Weighted clusters for the mixed-spin (1, 3/2) Heisenberg model on the two-sublattice body-centred cubic lattice

Spins 1 (A sites) and 3/2 (B sites) sit on the infinite body-centred cubic lattice. Its 3D cell has two sites (A, B), and B(−1,0,0) is B shifted by (−1,0,0) cells. Each cell's eight bonds are equivalent, with J = 1: A–B, A–B(−1,0,0), A–B(0,−1,0), A–B(0,0,−1), A–B(−1,−1,0), A–B(−1,0,−1), A–B(0,−1,−1), A–B(−1,−1,−1).
H = Σ J Sᵢ·Sⱼ counts each bond once, with ħ = 1. Bound the ground-state energy per site, e.

Bounds are rounded outwards (lower ones down, upper ones up), and a tiny safety margin can shift even round values. Gaps and percentages come from the printed numbers.

Let c be the mean of ⟨S·S⟩ over the bonds. Then e = 4c. Adding angular momenta shows 8c ≥ −13 on an eight-arm star. Multiplying by 0.5 gives e ≥ −6.5000.

Any state bounds e from above. These repeat a unit along the given cell vectors, perhaps with commuting or disjoint gates on top, so that interval arithmetic can evaluate them on the infinite lattice.
optimized unit | repeated by | e ≤
two unentangled spins | (1,0,0) (0,1,0) (0,0,1) | −6 + 10⁻⁶
two spins with 8 commuting gates exp(−iθSᶻSᶻ), one a bond, in local axes | (1,0,0) (0,1,0) (0,0,1) | −6.3073
one 8-site cluster | (1,1,−1) (1,0,1) (1,−1,−1) | −6.1315
one 8-site cluster joined by four 2-site gates | (1,1,−1) (1,0,1) (1,−1,−1) | −6.1728

For Anderson's cluster bound, spread one cell's total coupling, 8 for c, over the matching terms in a cluster, to make an operator W. Averaged over its symmetry copies, ⟨W⟩ = 2e in the ground state, so e ≥ λ/2 for its lowest eigenvalue λ. The weights can be tuned, and other terms added with weights that cancel over equivalent places, since neither changes that average. These are six of 39 clusters tried with tuned weights, each the best trade-off of bound and simplicity in its size range, except IV, picked as a weaker contrast:
I, A with two of its eight neighbours: A, B(−1,−1,−1), B
II, A with three of its eight neighbours: A, B(−1,−1,0), B(−1,0,−1), B(0,−1,−1)
III, A with four of its eight neighbours: A, B(−1,−1,−1), B(−1,0,0), B(0,−1,0), B(0,0,−1)
IV, B with four of its eight neighbours: B, A, A(1,1,0), A(1,0,1), A(0,1,1)
V, A with five of its eight neighbours: A, B(−1,−1,−1), B, B(−1,−1,0), B(−1,0,−1), B(0,−1,−1)
VI, B with its eight neighbours: B, A, A(1,0,0), A(0,1,0), A(0,0,1), A(1,1,0), A(1,0,1), A(0,1,1), A(1,1,1)

The table has certified lower bounds on e, with the number of free weights in brackets. The gap is from a row's best bound to the best trial state's energy, relative to that energy's magnitude, 6.3073.
cluster | sites | bonds | equal weights | tuned weights | added pair terms | added four-site terms | gap | seconds
I | 3 | 2 | −8.0001 | none free | none free | not run | 27% | <0.1
II | 4 | 3 | −7.3334 | none free | none free | none free | 16% | <0.1
III | 5 | 4 | −7.0001 | none free | none free | none free | 11% | <0.1
IV | 5 | 4 | −7.5001 | none free | none free | none free | 19% | <0.1
V | 6 | 5 | −6.8001 | −6.8001 (2) | −6.8001 (6) | −6.8001 (8) | 7.8% | 0.2
VI | 9 | 8 | −6.7501 | none free | none free | not run | 7.0% | 0.4
The 4 sites of II beat the 5 of IV by 0.1667.

Number the sites of V from 1 to 6. Equal weights put 1.6 for c on 1–2, 1–3, 1–4, 1–5, 1–6. For total Sᶻ = 9/2, 11/2, 13/2, 15/2, 17/2, W's lowest levels are −13.6000, −13.6000, −13.6000, −1.6000, 12.0000, and no other sector goes below the least of them. Interval Cholesky factorization proves W ≥ −13.6001, so e ≥ −6.8001.

No cluster here improves on the −6.5000 worked out above. So −6.5000 ≤ e ≤ −6.3073, which is 0.3073 to 0.5000 below the unentangled state's −6. Quantum Monte Carlo on 1024 sites at temperature 1/20 gives an uncertified −6.3523 ± 0.0009, 77% of the way from the lower bound to the upper.